The mixture A₂B₂C in a one-dimensional trap, with contact forces

Two bosons A of mass 1, two bosons B of mass 1 and one particle C of mass 1 move in ℝ, each with p²/2m + ½mx² (ħ = ω = 1). A pair at distance r has V = δ(r) for AA, V = δ(r) for AB, V = 0.5δ(r) for AC, V = 0.5δ(r) for BB and V = δ(r) for BC. E is the ground-state energy.

Bounds, including those on the pairs' levels, are rounded outwards (lower ones down, upper ones up). The gap and its percentage come from the printed numbers.

The total mass is 2 + 2 + 1 = 5. Post's identity makes H − 1/2 a sum of pair terms ½wp² + ½kr² + V, with k = mm′/5 and w = (m + m′)²/(5mm′). For gδ(r) the lowest level is η√(wk), where 2Γ(¾ − η/2)/Γ(¼ − η/2) = −γ and γ = g/(w³k)^¼.
pair | number | k | w | √(wk) | γ | η | level ≥
AA | 1 | 1/5 | 4/5 | 0.4000 | 1.7678 | 1.0498 | 0.4199
AB | 4 | 1/5 | 4/5 | 0.4000 | 1.7678 | 1.0498 | 0.4199
AC | 2 | 1/5 | 4/5 | 0.4000 | 0.8839 | 0.8608 | 0.3443
BB | 1 | 1/5 | 4/5 | 0.4000 | 0.8839 | 0.8608 | 0.3443
BC | 2 | 1/5 | 4/5 | 0.4000 | 1.7678 | 1.0498 | 0.4199
So E ≥ 0.5 + 0.4199 + 4 × 0.4199 + 2 × 0.3443 + 0.3443 + 2 × 0.4199 = 4.4722.

The internal kinetic energy of A₂ and B₂ can be reshared, since any normalized mix of pᵢ − P/N, pⱼ − P′/N′ and two species' relative momentum is conjugate to r, with P and P′ their total momenta. A share s from N bosons of total mass M gives like pairs w = 4s/M, and n unlike pairs √w = Σ√(s(N − 1)²/Mn) + √((M + M′)²/5MM′n). A gives 0.43 (was 2/5) to AA, 0.43 (was 2/5) to AB and 0.14 (was 1/5) to AC; B gives 0.46 (was 2/5) to AB, 0.31 (was 2/5) to BB and 0.23 (was 1/5) to BC (40 ms to optimize).
pair | w, rounded down | √(wk) | γ | η | level ≥
AA | 0.43 × 2 ≥ 0.86000 | 0.41473 | 1.67444 | 1.03469 | 0.4291
AB | [√(0.43 × 1/8) + √(0.46 × 1/8) + √(1/5)]² ≥ 0.84427 | 0.4109 | 1.698 | 1.0386 | 0.4267
AC | [√(0.14 × 1/4) + √(9/20)]² ≥ 0.73599 | 0.3837 | 0.94093 | 0.8769 | 0.3364
BB | 0.31 × 2 ≥ 0.62000 | 0.35214 | 1.0701 | 0.91075 | 0.3207
BC | [√(0.23 × 1/4) + √(9/20)]² ≥ 0.82921 | 0.4072 | 1.721 | 1.0423 | 0.4244
Now E ≥ 0.5 + 0.4291 + 4 × 0.4267 + 2 × 0.3364 + 0.3207 + 2 × 0.4244 = 4.4782.

From above take exp(−½Σar²), with a = 0.097 for AA, 0.096 for AB, 0.15 for AC, 0.15 for BB and 0.091 for BC. A pair has ⟨r²⟩ = (1/2)R and ⟨δ⟩ = 1/√(πR), where R is its resistance in a network of conductances a. Modes within A have stiffness 2 × 0.097 + 2 × 0.096 + 1 × 0.15 = 0.536 and within B have stiffness 2 × 0.096 + 2 × 0.15 + 1 × 0.091 = 0.583. Energies are rounded up.
pair | R | (1/4)a(1/m + 1/m′) | (1/4)kR | ⟨V⟩ | all such pairs
AA | 2/0.536 ≈ 3.731 | 0.0485 | 0.1866 | 0.2921 | 0.5272
AB | (1/2)/0.536 + (1/2)/0.583 + 1/0.4973 ≈ 3.801 | 0.0480 | 0.1901 | 0.2894 | 2.1100
AC | (1/2)/0.536 + 1/0.42348 ≈ 3.2942 | 0.0750 | 0.1648 | 0.1555 | 0.7906
BB | 2/0.583 ≈ 3.4305 | 0.0750 | 0.1716 | 0.1524 | 0.3990
BC | (1/2)/0.583 + 1/0.35042 ≈ 3.711 | 0.0455 | 0.1856 | 0.2929 | 1.0480
With the centre of mass, E ≤ 5.3748.

So 4.4782 ≤ E ≤ 5.3748. The gap 0.8966 is 36% of the trial state's Σ|⟨V⟩| = 2.50, and resharing gained little. Gaussians of the unrounded widths overshoot the reshared levels by totals of 0.1072 for AA, 0.4333 for AB, 0.0795 for AC, 0.0485 for BB and 0.2199 for BC, leaving 0.0082 for the trial state's extra kinetic energy and rounding.

Changing only AB gives:
V for AB | A's share to AB | Post | reshared | upper
−δ(r) | 0.818 | 0.406 | 0.979 | 2.434
0.5δ(r) | 0.34 | 4.169 | 4.175 | 4.766
2δ(r) | 0.55 | 4.755 | 4.788 | 6.447